Lehmann's bounds on three ¹A₁ levels of BH₂⁵⁺ (equilateral triangle, R = 2 bohr)

Two electrons move in the continuum around fixed nuclei: B, H(1) and H(2) form an equilateral triangle of side R, where R = 2. In atomic units Ĥ = h₁ + h₂ + 1/r₁₂, with h = −∇²/2 − 5/r_B − 1/r_H(1) − 1/r_H(2). Energies omit the nuclear repulsion, 1/2 + 2·5/2 = 5.5. The point group is C2v, with B at (0, 0, 0.49), H(1) at (0, 1.00, −1.24) and H(2) at (0, −1.00, −1.24). In the sector ¹A₁ (totally symmetric), the levels are E₀ ≤ E₁ ≤ …, with each multiplet counted once. Enclose the lowest few together.

Energy bounds are rounded outwards (lower ones and ρ down, upper ones up), and certified gaps are rounded up. Heights above E₀ and their percentages come from the printed bounds.

The states of h below −1.85 are counted by the eigenvalues above 1 of its Birman–Schwinger kernel. Expanding that in 1518 Sturmians, with a bound on the rest, shows that eigenvalue number 15 is at most 0.96, so there are only 14: 7×a₁ + 3×b₂ + 3×b₁ + a₂. Gaussian orbitals |i⟩ approximate those, and 7×a₁ + 4×b₂ + 3×b₁ + a₂ more allow for correlation. Bounds on their residuals prove h ≥ Σ eᵢ|i⟩⟨i| − 1.85(1 − P), where P projects on all 29. These are the main ones used below, with their radius about the centre of charge, their mean inverse distance from each kind of centre (which shows where they sit) and their e:

orbital | √⟨r²⟩ | ⟨1/r_B⟩ | ⟨1/r_H(1)⟩ | e
1a₁ | 0.602 | 5.00 | 0.50 | −13.502
2a₁ | 1.06 | 1.15 | 0.73 | −4.486
3a₁ | 1.5 | 1.28 | 0.40 | −3.910
4a₁ | 1.8 | 0.75 | 0.88 | −2.946
5a₁ | 2.0 | 0.60 | 0.51 | −2.299
6a₁ | 2.2 | 0.59 | 0.44 | −2.203
7a₁ | 2.9 | 0.60 | 0.28 | −1.941

Without repulsion a configuration has its bare energy, the sum of its e. A state with an electron outside P is only known to lie above −13.502 − 1.85 = −15.352, a ceiling on every bound from these orbitals. Bazley's projection restores part of the repulsion: by Cauchy–Schwarz, 1/r₁₂ is at least the operator that is (Q r₁₂ Q)⁻¹ on a set Q of configurations and 0 elsewhere, so that replacement lowers every level.

Alone in Q, a configuration is lifted by 1/⟨r₁₂⟩, which is less than its true ⟨1/r₁₂⟩, while the others stay at their bare energies. The lowest few are:

sector | configuration | bare | ⟨r₁₂⟩ | bare + 1/⟨r₁₂⟩ | ⟨1/r₁₂⟩
¹A₁ | (1a₁)² | −13.502 − 13.502 = −27.004 | 0.4375 | −24.72 | 3.13
¹A₁ | 1a₁ 2a₁ | −13.502 − 4.486 = −17.988 | 1.206 | −17.16 | 1.14
¹A₁ | 1a₁ 3a₁ | −13.502 − 3.910 = −17.412 | 1.112 | −16.51 | 1.25
¹A₁ | 1a₁ 4a₁ | −13.502 − 2.946 = −16.448 | 1.943 | −15.93 | 0.744
¹A₁ | 1a₁ 5a₁ | −13.502 − 2.299 = −15.801 | 1.992 | −15.30 | 0.600
¹A₁ | 1a₁ 6a₁ | −13.502 − 2.203 = −15.705 | 2.088 | −15.23 | 0.589
¹A₁ | 1a₁ 7a₁ | −13.502 − 1.941 = −15.443 | 2.395 | −15.03 | 0.591

That projection supplies a ρ ≤ Eₙ. Take the lowest n Ritz functions ψ of K correlated Gaussians, with upper bounds λ and residuals r = (Ĥ − λ)ψ. If their matrix of (Ĥ − x)(Ĥ − ρ) has k negative eigenvalues, then at least k levels lie between x and ρ, so Eₙ₋ₖ > x. That is Lehmann's bound. Even with half its kinetic energy, h is certified to stay above −29. So with T the electrons' kinetic energy and any s > 0, Ĥ + c ≥ (T + s)/2 for c = 58 + s/2. Dividing the product by Ĥ + c gives a weighted bound, in which (ρ + c)μ takes the place of ‖r‖² when x is near λ, for a certified μ ≥ 2⟨r|(T + s)⁻¹|r⟩. For comparison, "one by one" estimates the gap from applying that to single functions from the top down, each taking as its ρ the better of the result for the level above and Bazley's bound on it.

¹A₁ has 14·15/2 (a₁⊗a₁) + 7·8/2 (b₂⊗b₂) + 6·7/2 (b₁⊗b₁) + 2·3/2 (a₂⊗a₂) = 157 configurations. With Q made from the lowest orbitals:

orbitals | size of Q | E₀ ≥ | E₁ ≥ | E₂ ≥ | E₃ ≥
1 | 1 | −24.719 | −17.988 | −17.412 | −16.448
2 | 3 | −24.693 | −17.412 | −17.145 | −16.448
3 | 4 | −24.691 | −17.412 | −17.143 | −16.448
4 | 5 | −24.688 | −17.412 | −17.142 | −16.448
6 | 12 | −24.641 | −17.104 | −16.475 | −15.852
9 | 21 | −24.637 | −17.100 | −16.472 | −15.852
14 | 41 | −24.624 | −17.093 | −16.439 | −15.851
21 | 87 | −24.559 | −17.060 | −16.391 | −15.786
29 | 157 | −24.230 | −17.011 | −16.312 | −15.736

Take n = 3, ρ = −15.736, s = 20 and c = 68. In brackets is each Ritz value's gap to its weighted lower bound, with both rounded outwards:

K | λ₀ | λ₁ | λ₂ | seconds
12 | −23.999 (10.806) | −16.810 (8.389) | −16.097 (8.397) | 1.0
24 | −24.023 (0.147) | −16.962 (2.483) | −16.259 (2.057) | 2.2
48 | −24.031 (0.020) | −16.986 (0.247) | −16.279 (0.387) | 5.1
96 | −24.0327 (0.0021) | −16.988 (0.025) | −16.282 (0.043) | 12
192 | −24.03287 (0.00017) | −16.9889 (0.0027) | −16.2822 (0.0046) | 41
384 | −24.032883 (0.000031) | −16.98895 (0.00043) | −16.28227 (0.00086) | 180

At K = 384, the certified gaps compare with the estimates from the matrix's diagonal alone:

level | ‖r‖²/(ρ − λ) | unweighted gap | μ(ρ + c)/(ρ − λ) | weighted gap | one by one
E₀ | 3.84/8.296883 ≈ 0.46 | 0.50 | 4.73×10⁻⁶·52.264/8.296883 ≈ 3.0×10⁻⁵ | 0.000031 | 3.4×10⁻⁵
E₁ | 3.73/1.25295 ≈ 3.0 | 6.5 | 9.85×10⁻⁶·52.264/1.25295 ≈ 0.00041 | 0.00043 | 0.00072
E₂ | 3.89/0.54627 ≈ 7.1 | 3.7 | 8.83×10⁻⁶·52.264/0.54627 ≈ 0.00084 | 0.00086 | 0.00084

level | leading configurations (uncertified) | best enclosure | height above E₀
E₀ | (1a₁)² 98% | [−24.032914, −24.032883] | —
E₁ | 1a₁ 2a₁ 92%, 1a₁ 4a₁ 6% | [−16.98938, −16.98895] | [7.043503, 7.043964] (±0.0033%)
E₂ | 1a₁ 3a₁ 93% | [−16.28313, −16.28227] | [7.749753, 7.750644] (±0.0057%)